Choosing moments to bound the energy of a seven-site cluster with 12 bonds in the Hubbard model

The seven sites have one orbital each, and the 12 bonds are 1–2–…–7, 1–7, 2–6, 2–7, 3–5, 3–7 and 4–6. The Hamiltonian is H = −t Σ hᵢⱼ + U Σ nᵢ↑nᵢ↓, where hᵢⱼ = Σσ (c†ᵢσ cⱼσ + h.c.) hops along a bond. Here t = −1 and U = 2, so energies are in units of |t|.

E₀ is the lowest energy of this finite lattice model with five electrons. Which of 10 families of constraints raise a lower bound on it most cheaply?

Bounds are rounded outwards (lower ones down, upper ones up), and in the table of candidates, shares between 1.5% and 2% are rounded down. Unless stated otherwise, gaps and percentages come from the printed numbers.

The one-electron levels are −2.562, −1 (twice), −0.562, 0, 1.562 and 3.562, so five free electrons leave an open shell, with three in the two orbitals at −1, at a total of −8.12. With the interaction, the best determinant found, with Sᶻ = 3/2, gives E₀ ≤ −6.7493, and a Lanczos vector of spin 3/2 over 735 determinants gives E₀ ≤ −6.8907. Their difference, 0.1414, serves as the correlation energy.

A ground state chosen with total Sᶻ = ½ makes the matrix ⟨A†B⟩ positive semidefinite for A, B in any list of operators, and has ⟨A†(Σnᵢ − 5)⟩ = ⟨A†(Sᶻ − ½)⟩ = 0, so the least ⟨H⟩ under these conditions is a lower bound. The first list has 1, cᵢσ, nᵢ, nᵢ↑nᵢ↓, cᵢ↑cᵢ↓, the spins Sᵢ and their adjoints. Operators that lead to an impossible sector are set to annihilate the state. Averaging over the eight permutations of the sites that preserve H leaves 120 unknown moments, and the bound is −8.1232, which up to rounding is no better than dropping the interaction. No state has the optimal moments found. They make site 4 empty, single and double with probabilities p₀ = 0.043, p₁ = 0.957 and p₂ = 0.000, for which Cauchy–Schwarz limits √(⟨h₃₄⟩² + ⟨h₄₅⟩² + ⟨h₄₆⟩²) to √(8p₁)(√p₀ + √p₂) = 0.57, yet they have √(0.564² + 1.281² + 0.564²) = 1.51.

At site 4 the equations of motion are
  [c₄↑, H] = c₃↑ + c₅↑ + c₆↑ + 2n₄↓c₄↑,
  [n₄↓c₄↑, H] = 2n₄↓c₄↑ + (n₄↓c₃↑ − S⁻₄c₃↓ + c†₃↓c₄↑c₄↓) + (n₄↓c₅↑ − S⁻₄c₅↓ + c†₅↓c₄↑c₄↓) + (n₄↓c₆↑ − S⁻₄c₆↓ + c†₆↓c₄↑c₄↓).
They suggest some of these 10 candidates, each taken together with adjoints, spin-rotated images and i ↔ j:
- Hubbard operators: nᵢ↓cᵢ↑ on the 7 sites
- hops: Σσ c†ᵢσ cⱼσ on the 12 bonds
- singlet pairs: cᵢ↑cⱼ↓ − cᵢ↓cⱼ↑ on the 12 bonds
- spin-dressed electrons: Sᶻᵢcⱼ↑ + S⁻ᵢcⱼ↓ on the 12 bonds
- charge-dressed electrons: nᵢcⱼ↑ on the 12 bonds
- spin-3/2 operators: S⁺ᵢcⱼ↓ on the 12 bonds
- electron triples: cᵢ↑cᵢ↓cⱼ↑ on the 12 bonds
- distant spin dressings: Sᶻᵢcₖ↑ + S⁻ᵢcₖ↓ on the 7 pairs i, k two bonds apart
- distant pairs: cᵢσ cₖσ′ on the 7 pairs i, k two bonds apart
- three-site density matrices: ρ ⪰ 0 on the 21 connected triples

Each round tries every candidate left. The table gives the share of the remaining gap that it closes, and in brackets the moments that it adds. Of those that close at least 2% and a third of the round's largest share, the best per added moment is kept. A row ends when its family is kept. We stop after six rounds. Figures for sets whose bounds aren't printed use unrounded values.

candidate | round 1 | round 2 | round 3 | round 4 | round 5 | round 6
Hubbard operators | 61% (48)
hops | 19% (101) | 0% (85) | 14% (61) | 6% (49) | 4% (33) | 1.8% (23)
singlet pairs | 22% (44) | 1% (36) | 0.1% (36) | 0% (36) | 7% (26) | 1% (14)
spin-dressed electrons | 0% (203) | 76% (224)
charge-dressed electrons | 25% (189) | 37% (201) | 39% (289) | 35% (340)
spin-3/2 operators | 0% (298) | 3% (322) | 8% (276) | 8% (285) | 11% (353) | 19% (287)
electron triples | 0% (181) | 0% (161) | 1% (141) | 1% (141) | 7% (121) | 1% (50)
distant spin dressings | 0% (95) | 15% (110) | 47% (208)
distant pairs | 3% (61) | 0% (51) | 1% (51) | 0% (42) | 0.3% (42) | 0.2% (36)
three-site density matrices | 59% (852) | 61% (810) | 48% (664) | 41% (622) | 33% (513)

round | added | moments | largest block | seconds for the kept set | E₀ ≥ | gap/correlation energy
1 | Hubbard operators | 168 | 11 | 0.1 | −7.3762 | 343%
2 | spin-dressed electrons | 392 | 16 | 0.2 | −7.0089 | 84%
3 | distant spin dressings | 600 | 21 | 0.6 | −6.9532 | 44%
4 | charge-dressed electrons | 940 | 29 | 1.3 | −6.9315 | 29%
5 | three-site density matrices | 1453 | 29 | 4.3 | −6.9181 | 19%
6 | spin-3/2 operators | 1740 | 37 | 8.8 | −6.9128 | 16%

The spin-dressed electrons work together with the Hubbard operators: they raise the bound by under 0.001 in round 1, but by 0.3673 in round 2. Once the spin-dressed electrons are in, the gain from three-site density matrices falls from 0.297 to 0.056. Leaving one family out of the final set multiplies its gap by 9.7 (Hubbard operators), 4.9 (spin-dressed electrons), 2.1 (distant spin dressings), 1.48 (charge-dressed electrons), 1.64 (three-site density matrices) and 1.24 (spin-3/2 operators).

Here are some uncertified moments of the optima found, beside the symmetry-averaged trial state's. Spin correlations are left out where the energy needn't fix them yet.

moment | round 1 | round 2 | round 6 | trial state
⟨n₁⟩ | 0.631 | 0.755 | 0.771 | 0.779
⟨n₂⟩ | 0.826 | 0.795 | 0.782 | 0.782
⟨n₃⟩ | 0.553 | 0.579 | 0.582 | 0.585
⟨n₄⟩ | 0.806 | 0.749 | 0.750 | 0.744
⟨n₁↑n₁↓⟩ | 0.012 | 0.019 | 0.024 | 0.026
⟨n₂↑n₂↓⟩ | 0.026 | 0.055 | 0.053 | 0.055
⟨n₃↑n₃↓⟩ | 0.038 | 0.042 | 0.047 | 0.050
⟨n₄↑n₄↓⟩ | 0.016 | 0.031 | 0.036 | 0.037
⟨h₁₂⟩ | −0.664 | −0.680 | −0.676 | −0.678
⟨h₂₃⟩ | −0.632 | −0.613 | −0.606 | −0.604
⟨h₂₇⟩ | −0.528 | −0.471 | −0.437 | −0.437
⟨h₃₄⟩ | −0.640 | −0.679 | −0.692 | −0.698
⟨h₄₅⟩ | −0.779 | −0.559 | −0.527 | −0.512
⟨S₁·S₂⟩ | – | −0.012 | 0.039 | 0.046
⟨S₂·S₃⟩ | – | −0.053 | −0.040 | −0.040
⟨S₂·S₇⟩ | – | 0.091 | 0.098 | 0.097
⟨S₃·S₄⟩ | – | −0.045 | −0.053 | −0.056

The mean occupations per one-electron orbital, each rounded on its own, are:

level | round 1 | round 2 | round 6 | trial state
−2.562 | 1.969 | 1.964 | 1.946 | 1.951
−1.000 | 1.143 | 1.029 | 1.007 | 1.000
−0.562 | 0.712 | 0.914 | 0.985 | 1.002
0.000 | 0.032 | 0.043 | 0.034 | 0.028
1.562 | 0.002 | 0.014 | 0.013 | 0.012
3.562 | 0.001 | 0.006 | 0.007 | 0.008

With the multipliers checked in interval arithmetic, the families kept give −6.9128 ≤ E₀ ≤ −6.8907. For other values of U, here is the bracket with the first list and Hubbard operators, and the share of it that one more family closes.

U | −8 | −2 | 1 | 4 | 8 | 16
E₀ ≤ | −20.376 | −10.435 | −7.245 | −6.399 | −5.920 | −5.602
E₀ ≥ | −21.777 | −10.887 | −7.590 | −7.114 | −6.857 | −6.669
hops | 1% | 0% | 0% | 0.2% | 1% | 1%
singlet pairs | 0% | 0% | 2% | 1% | 2% | 2%
spin-dressed electrons | 17% | 29% | 70% | 74% | 74% | 75%
charge-dressed electrons | 41% | 50% | 30% | 36% | 40% | 46%
spin-3/2 operators | 12% | 5% | 4% | 2% | 1% | 1%
electron triples | 0% | 0% | 0% | 0% | 0% | 0%
distant spin dressings | 4% | 4% | 8% | 13% | 11% | 11%
distant pairs | 0% | 0% | 0% | 0% | 0.1% | 0.3%
three-site density matrices | 58% | 65% | 60% | 59% | 58% | 55%